The Lipkin–Meshkov–Glick model with 10 fermions: bounds from sums of squares

Ten fermions occupy two 10-fold levels a distance 4 apart, in the multiplet of largest quasi-spin. They have the pair-scattering term −(S₊² + S₋²)/2, an exchange term 0.5 (S_x² + S_y²) and a one-body mixing −0.5 S_x. On the 11 states of S = 5, with [S_x, S_y] = iS_z,
H = −0.5 S_x² + 1.5 S_y² − 0.5 S_x + 4 S_z.
Bound the lowest eigenvalue E.

Bounds are rounded outwards (lower ones down, upper ones up). Gaps and percentages come from the printed numbers, unless stated otherwise.

A coherent state along the unit vector n has ⟨S_x²⟩ = 22.5 n_x² + 2.5, so ⟨H⟩ = −11.25 n_x² + 33.75 n_y² − 2.5 n_x + 20 n_z + 2.5. At n = (0.65, 0, −√0.5775), E ≤ −19.07. At the unrounded minimum the curvatures of ⟨H⟩/S are 2.674 and 18.77, so harmonic fluctuations would lower its −19.077 by (√18.77 − √2.674)²/4, to −20.896 (uncertified). With m the projection on the unrounded best n, the states m = 4 and 3 lie 10.7 and 19.8 above m = 5, and |⟨5|H|3⟩| ≈ 6.00. Mixing m ≥ 3 gives E ≤ −20.757, m ≥ 1 gives E ≤ −21.179 and m ≥ −3 gives E ≤ −21.490.

Berezin–Lieb. H is an integral over coherent-state projectors, which resolve the identity, of a function found by S_x → 6 n_x and S_x² → 6·6.5 n_x² − 3. So E is at least that function's minimum on the sphere. The function is −19.5 n_x² + 58.5 n_y² − 3 n_x + 24 n_z − 3. Adding 21.45 (n² − 1) and completing squares, E ≥ −3 − 21.45 − 1.5²/1.95 − 12²/21.45 ≥ −32.32.

Real squares. Adding 0.56 times the Casimir S_x² + S_y² + S_z² = 30 gives H + 16.8 = 0.06 S_x² + 2.06 S_y² + 0.56 S_z² − 0.5 S_x + 4 S_z. Completing each square, E ≥ −16.8 − 0.25²/0.06 − 2²/0.56 ≥ −24.99. Equality would need the sharp values S_x ≈ 4.17, S_y = 0 and S_z ≈ −3.57, against ΔS_y ΔS_z ≥ |⟨S_x⟩|/2 ≈ 2.085.

Complex squares are positive too, and bring in the commutators:
A = 0.02 S_x − 0.17 iS_y − 0.005, A†A = 0.0004 S_x² + 0.0289 S_y² − 0.0002 S_x + 0.0034 S_z + 0.000025,
B = 0.52 S_z − 0.49 iS_y + 1.915, B†B = 0.2401 S_y² + 0.2704 S_z² − 0.2548 S_x + 1.9916 S_z + 3.667225.
With 0.52 times the Casimir,
H + 15.6 = 0.02 S_x² + 2.02 S_y² + 0.52 S_z² − 0.5 S_x + 4 S_z = A†A/0.02 + B†B/0.52 + r S_y² − 0.005²/0.02 − 1.915²/0.52,
where r = 2.02 − 0.17²/0.02 − 0.49²/0.52 ≈ 0.11 > 0. So E ≥ −15.6 − 0.005²/0.02 − 1.915²/0.52 ≥ −22.66.

Diagonalization gives E ≤ −21.51763, which is about 2.44 below the best coherent state's −19.077. Gaps are shares of that 2.44. The ground state's unrounded moments give ⟨A†A/0.02⟩ ≈ 0.52, ⟨B†B/0.52⟩ ≈ 0.54 and ⟨r S_y²⟩ ≈ 0.080. The harmonic estimate is too high by 25%. The best sums of squares of polynomials of degree d in the spin give these bounds, beside the (uncertified) moments of their dual solutions. Each row has its own certificate, which isn't printed, so d = 1 can beat the rounded squares above.
d | operators | E ≥ | gap | ⟨S_x²⟩ | ⟨S_y²⟩ | ⟨S_z²⟩ | ⟨S_x⟩ | ⟨S_z⟩ | time
1 | 4 | −22.62906 | 46% | 16.15 | 0.21 | 13.64 | 0.39 | −3.67 | 30 ms
2 | 9 | −21.51902 | 0.057% | 10.70 | 0.70 | 18.60 | 1.90 | −4.07 | 70 ms
3 | 16 | −21.51765 | 0.00082% | 10.69 | 0.70 | 18.61 | 1.91 | −4.07 | 0.2 s
exact | – | −21.51764 | – | 10.69 | 0.70 | 18.61 | 1.91 | −4.07 | –

For other spins, with the linear terms multiplied by S/5, the energy, that scale and each method's gap are below. The row S = 5 uses the figures above, and the others unrounded ones.
S | E ≤ | scale | Berezin–Lieb | real squares | d = 1 | d = 2
5/2 | −5.27 | 1.25 | 480% | 134% | 66% | 0.36%
5 | −21.51 | 2.44 | 443% | 142% | 46% | 0.057%
10 | −86.81 | 4.40 | 474% | 171% | 4.1% | 0.066%
20 | −350.19 | 8.12 | 506% | 194% | 0.97% | 0.014%